A bulk donor with uniaxial chiral spin–orbit coupling

In effective atomic units, H = ½p² + 0.6(σ_xp_x + σ_yp_y) + σ_zp_z − 1/r, with Pauli matrices σ. Enclose E, the lowest level with J_z = L_z + σ_z/2 = 3/2, in the 3D continuum.

Bounds are rounded outwards (lower ones down, upper ones up). Gaps and percentages come from the printed numbers.

Without the attraction, H₀ has the lowest band ½p² − √((0.6p_x)² + (0.6p_y)² + p_z²). Its minimum is at |p| = 1, where the energy is E₀ = −1²/2 = −0.5.

Absorbing the coupling into a matrix gauge field costs at most (0.36 + 0.36 + 1)/2, so the diamagnetic inequality gives E ≥ −0.5 − 0.86 = −1.36. Giving 0.165p² to the attraction puts its lowest level in this sector, n = 2, at −0.125/0.33. Then the band of H₀ − 0.165p² starts at −1²/1.34 = −50/67. Together, E ≥ −1.1251. From above, the trial function r e^(−λr) with nℓ, m, spin = 2p, 1, ↑ has ⟨H⟩ = 0.5λ² − 0.5λ, and λ = 0.5 gives E ≤ −0.125.

To prove E ≥ ε, show that H − ε has no negative eigenvalue. For a share t of the kinetic energy, write H − ε = [t(p² + λ²)/2 − 1/r] + W. The bracket is diagonal in the Sturmians, which are Coulomb functions with the common exponent λ and ⟨1/r⟩ = 1, here times i^ℓ. Its entries are tλn − 1, with n = radial nodes + ℓ + 1, so only the first few are negative. If W ≥ 0, then W ≥ WP(PWP)⁻¹PW for any projector P (Aronszajn), and with P on a few Sturmians that leaves a finite matrix. For one function φ, with w = ⟨s, Wφ⟩ on each Sturmian s, the determinant changes sign, so that one negative eigenvalue is lifted, if ⟨φ, Wφ⟩ + Σw²/(tλn − 1) < 0. Sturmians left out of a table have w = 0.

Take t = 0.3, λ = 1.3 and ε = −0.97. Then the band of H₀ − 0.15p² starts at −1²/1.4 = −5/7. That is at least ε + tλ²/2 = −0.7165, so W ≥ 0. For the single Sturmian φ with nℓ, m, spin = 2p, 1, ↑,
  Wφ = [1.82/r + 0.125 + 0.6(σ_xp_x + σ_yp_y) + σ_zp_z]φ.
The table has each operator's element between s and φ at λ = 1. By scaling, w is their sum with the weights 0.125/1.3 ≈ 0.096154, 0.6 and 1, plus 1.82 for s = φ.
s (nℓ, m, spin) | overlap | σ_xp_x + σ_yp_y | σ_zp_z | w | tλn − 1 | w²/(tλn − 1)
2p, 1, ↑ | 2 | 0 | 0 | 2.012 | −0.22 | −18.40
3p, 1, ↑ | −1 | 0 | 0 | −0.09615 | 0.17 | 0.05438
3d, 2, ↓ | 0 | −2 | 0 | −1.200 | 0.17 | 8.471
3d, 1, ↑ | 0 | 0 | 1 | 1.000 | 0.17 | 5.882
The last column and ⟨φ, Wφ⟩ = 2.012 add up to −2.0 < 0. That lifts the bracket's only negative entry, so E ≥ −0.97.

Now P takes all Sturmians with n ≤ N. The upper bound is Rayleigh–Ritz's in the same shells, with its own λ, and both are checked in interval arithmetic.
N | functions | λ | t | lower | upper | gap/binding | seconds, given λ
2 | 1 | 1.4 | 0.28 | −0.97 | −0.12 | 4.8 | 0.008
3 | 4 | 1.3 | 0.23 | −0.85 | −0.56 | 1.6 | 0.008
4 | 9 | 1.3 | 0.19 | −0.78 | −0.611 | 0.95 | 0.009
6 | 25 | 1.3 | 0.144 | −0.708 | −0.662 | 0.26 | 0.01
8 | 49 | 1.3 | 0.129 | −0.6832 | −0.6744 | 0.050 | 0.02
11 | 100 | 1.3 | 0.125 | −0.67761 | −0.67711 | 0.0028 | 0.03
15 | 196 | 1.3 | 0.125 | −0.6773196 | −0.6773110 | 4.9e-5 | 0.08
21 | 400 | 1.3 | 0.12 | −0.677315136 | −0.677315118 | 1.0e-7 | 0.2
The binding energy obeys 0.177315118 ≤ E₀ − E ≤ 0.177315136, and relative gaps use its lower end. The earlier lower bounds fall short of the best upper one by 385% (diamagnetic inequality), 253% (shared kinetic energy) and 165% (one-function projection).

Perturbation theory from −1/8 adds −1.22 (ℓ = 2) at second order. Its total, −1.345, is below the best lower bound by 377% of the binding energy.

Keeping only the lowest angular momenta, at N = 15 and the same λ, with t searched afresh:
max ℓ | its weight in ψ at N = 21 (uncertified) | lower | upper
1 | 0.2189 | −0.97 | −0.12
2 | 0.3167 | −0.84 | −0.580
3 | 0.2219 | −0.772 | −0.625
4 | 0.1339 | −0.731 | −0.656
5 | 0.0623 | −0.703 | −0.6675

The best Ritz function's moments (uncertified), with the first trial's in brackets, are ⟨1/r⟩ ≈ 0.352 (0.250), ⟨r⟩ ≈ 3.52 (5.00), ⟨σ_xp_x + σ_yp_y⟩ ≈ −0.253 (0), ⟨σ_zp_z⟩ ≈ −0.851 (0) and ⟨σ_z⟩ ≈ 0.899 (1.00).

Other levels, bounded the same way:
sector | level | lower | upper | level − E ≥ | ≤
J_z = 1/2 | 1 | −1.12304 | −1.12303 | −0.44573 | −0.44571
J_z = 5/2 | 1 | −0.58108 | −0.58103 | 0.09623 | 0.09629

Varying a factor on the coupling:
factor | E₀ | binding at least | at most
0.3 | −0.045 | 0.15409 | 0.15411
0.7 | −0.245 | 0.17502 | 0.17503
1 | −0.5 | 0.17731 | 0.17732
1.4 | −0.98 | 0.17760 | 0.17762